The mixture A₅B₂ in a three-dimensional trap, with Coulomb forces

Five bosons A of mass 1 and two bosons B of mass 3 move in ℝ³, each with p²/2m + ½mx² (ħ = ω = 1). A pair at distance r has V = 0.4/r for AA, V = 0.4/r for AB and V = 0.4/r for BB. E is the ground-state energy.

Bounds, including those on the pairs' levels, are rounded outwards (lower ones down, upper ones up). The gap and its percentage come from the printed numbers.

The total mass is 5 + 6 = 11. Post's identity makes H − 3/2 a sum of pair terms ½wp² + ½kr² + V, with k = mm′/11 and w = (m + m′)²/(11mm′). Bazley's projection certifies their levels.
pair | number | k | w | √(wk) | first order | level ≥
AA | 10 | 1/11 | 4/11 | 0.1818 | 0.2727 + 0.3192 | 0.5405
AB | 10 | 3/11 | 16/33 | 0.36364 | 0.5455 + 0.3909 | 0.8935
BB | 1 | 9/11 | 4/11 | 0.54545 | 0.8182 + 0.5528 | 1.3134
So E ≥ 1.5 + 10 × 0.5405 + 10 × 0.8935 + 1.3134 = 17.1534.

The internal kinetic energy of A₅ and B₂ can be reshared, since any normalized mix of pᵢ − P/N, pⱼ − P′/N′ and two species' relative momentum is conjugate to r, with P and P′ their total momenta. A share s from N bosons of total mass M gives like pairs w = 4s/M, and n unlike pairs √w = Σ√(s(N − 1)²/Mn) + √((M + M′)²/11MM′n). A gives 0.41 (was 5/11) to AA and 0.59 (was 6/11) to AB; B gives 0.45 (was 5/11) to AB and 0.55 (was 6/11) to BB (0.52 s to optimize).
pair | w, rounded down | √(wk) | first order | level ≥
AA | 0.41 × 4/5 ≥ 0.32800 | 0.17268 | 0.2590 + 0.3275 | 0.5308
AB | [√(0.59 × 8/25) + √(0.45 × 1/60) + √(11/300)]² ≥ 0.50779 | 0.3721 | 0.5582 + 0.3864 | 0.9035
BB | 0.55 × 2/3 ≥ 0.36666 | 0.5477 | 0.8216 + 0.5516 | 1.3160
Now E ≥ 1.5 + 10 × 0.5308 + 10 × 0.9035 + 1.3160 = 17.1590.

From above take exp(−½Σar²), with a = 0.054 for AA, 0.21 for AB and 0.61 for BB. A pair has ⟨r²⟩ = (3/2)R and ⟨1/r⟩ = 2/√(πR), where R is its resistance in a network of conductances a. Modes within A have stiffness 5 × 0.054 + 2 × 0.21 = 0.69 and within B have stiffness 5 × 0.21 + 2 × 0.61 = 2.27. Energies are rounded up.
pair | R | (3/4)a(1/m + 1/m′) | (3/4)kR | ⟨V⟩ | all such pairs
AA | 2/0.69 ≈ 2.89855 | 0.08100 | 0.19763 | 0.26511 | 5.43740
AB | (4/5)/0.69 + (1/2)/2.27 + 1/2.100 ≈ 1.8559 | 0.21000 | 0.37962 | 0.33132 | 9.20940
BB | 2/2.27 ≈ 0.881057 | 0.30500 | 0.54065 | 0.48086 | 1.32651
With the centre of mass, E ≤ 17.4734.

So 17.1590 ≤ E ≤ 17.4734. The gap 0.3144 is 4.9% of the trial state's Σ|⟨V⟩| = 6.45, and resharing gained little. Gaussians of the unrounded widths overshoot the reshared levels by totals of 0.1681 for AA, 0.1265 for AB and 0.0176 for BB, leaving 0.0022 for the trial state's extra kinetic energy and rounding.

Scaling every V gives:
V for AB | A's share to AB | Post | reshared | upper
0.08/r | 0.57 | 11.981 | 11.982 | 12.000
1.6/r | 0.56 | 31.394 | 31.394 | 33.835